The Jordan–Wigner solution of the XY model on a pentagon

Each site has a spin ½ with Pauli matrices X, Y, Z, and a string is a product of these. Enclose the lowest eigenvalue E₀ of
  (a) H = −X₁X₂ − X₂X₃ − X₃X₄ − X₄X₅ − X₁X₅ + 2Y₁Y₂ + 2Y₂Y₃ + 2Y₃Y₄ + 2Y₄Y₅ + 2Y₁Y₅
  (b) H = −X₁X₂ − X₂X₃ − X₃X₄ − X₄X₅ − X₁X₅ − 2Y₁Y₂ − 2Y₂Y₃ − 2Y₃Y₄ − 2Y₄Y₅ − 2Y₁Y₅

Bounds, including intermediate ones, are rounded outwards (lower ones down, upper ones up). Percentages come from the rounded numbers as printed.

(a) Let aⱼ = Z₁⋯Zⱼ₋₁Xⱼ and bⱼ = Z₁⋯Zⱼ₋₁Yⱼ, which all anticommute and square to 1. The parity Π = Z₁Z₂Z₃Z₄Z₅ commutes with H. Then X₁X₂ = ia₂b₁, X₂X₃ = ia₃b₂, X₃X₄ = ia₄b₃, X₄X₅ = ia₅b₄, X₁X₅ = −ia₁b₅Π, Y₁Y₂ = ia₁b₂, Y₂Y₃ = ia₂b₃, Y₃Y₄ = ia₃b₄, Y₄Y₅ = ia₄b₅, Y₁Y₅ = −ia₅b₁Π. So H = Σ Mⱼₖ iaⱼbₖ in each sector. Rotating the a's and the b's separately makes M diagonal, so the levels are Σ ±ε over its singular values ε. The level −Σε has Π = sign det M, and each change of a sign flips Π.

For Π = 1, M = [[0, 2, 0, 0, 1], [−1, 0, 2, 0, 0], [0, −1, 0, 2, 0], [0, 0, −1, 0, 2], [−2, 0, 0, −1, 0]] and MMᵀ = [[5, 0, −2, 2, 0], [0, 5, 0, −2, 2], [−2, 0, 5, 0, −2], [2, −2, 0, 5, 0], [0, 2, −2, 0, 5]], with characteristic polynomial x⁵ − 25x⁴ + 230x³ − 950x² + 1705x − 961 = (x − 1)(x² − 12x + 31)². Its roots x = ε² give
  ε² = 1, so ε = 1
  ε² = 6 − √5, so 1.94 < ε < 1.941, twice
  ε² = 6 + √5, so 2.869 < ε < 2.87, twice
As det M = −31, the lowest mode must be excited. The lowest level is at least −1.941 − 1.941 − 2.87 − 2.87 + 1 = −8.622 and at most −8.618.

For Π = −1, M = [[0, 2, 0, 0, −1], [−1, 0, 2, 0, 0], [0, −1, 0, 2, 0], [0, 0, −1, 0, 2], [2, 0, 0, −1, 0]] and MMᵀ = [[5, 0, −2, −2, 0], [0, 5, 0, −2, −2], [−2, 0, 5, 0, −2], [−2, −2, 0, 5, 0], [0, −2, −2, 0, 5]], with characteristic polynomial x⁵ − 25x⁴ + 230x³ − 950x² + 1705x − 961 = (x − 1)(x² − 12x + 31)². Its roots x = ε² give
  ε² = 1, so ε = 1
  ε² = 6 − √5, so 1.94 < ε < 1.941, twice
  ε² = 6 + √5, so 2.869 < ε < 2.87, twice
As det M = 31, the lowest mode must be excited. The lowest level is at least −1.941 − 1.941 − 2.87 − 2.87 + 1 = −8.622 and at most −8.618.

So −8.622 ≤ E₀ ≤ −8.618, and these bounds do not separate the two parities. The term-by-term bound, −15, is 74% deeper than this lower bound.

(b) For Π = 1, M = [[0, −2, 0, 0, 1], [−1, 0, −2, 0, 0], [0, −1, 0, −2, 0], [0, 0, −1, 0, −2], [2, 0, 0, −1, 0]] and MMᵀ = [[5, 0, 2, −2, 0], [0, 5, 0, 2, −2], [2, 0, 5, 0, 2], [−2, 2, 0, 5, 0], [0, −2, 2, 0, 5]], with characteristic polynomial x⁵ − 25x⁴ + 230x³ − 950x² + 1705x − 1089 = (x − 9)(x² − 8x + 11)². Its roots x = ε² give
  ε² = 9, so ε = 3
  ε² = 4 − √5, so 1.328 < ε < 1.329, twice
  ε² = 4 + √5, so 2.497 < ε < 2.498, twice
As det M = 33, no mode need be excited. The lowest level is at least −1.329 − 1.329 − 2.498 − 2.498 − 3 = −10.654 and at most −10.650.

For Π = −1, M = [[0, −2, 0, 0, −1], [−1, 0, −2, 0, 0], [0, −1, 0, −2, 0], [0, 0, −1, 0, −2], [−2, 0, 0, −1, 0]] and MMᵀ = [[5, 0, 2, 2, 0], [0, 5, 0, 2, 2], [2, 0, 5, 0, 2], [2, 2, 0, 5, 0], [0, 2, 2, 0, 5]], with characteristic polynomial x⁵ − 25x⁴ + 230x³ − 950x² + 1705x − 1089 = (x − 9)(x² − 8x + 11)². Its roots x = ε² give
  ε² = 9, so ε = 3
  ε² = 4 − √5, so 1.328 < ε < 1.329, twice
  ε² = 4 + √5, so 2.497 < ε < 2.498, twice
As det M = −33, no mode need be excited. The lowest level is at least −1.329 − 1.329 − 2.498 − 2.498 − 3 = −10.654 and at most −10.650.

So −10.654 ≤ E₀ ≤ −10.650, and these bounds do not separate the two parities. The term-by-term bound, −15, is 41% deeper than this lower bound.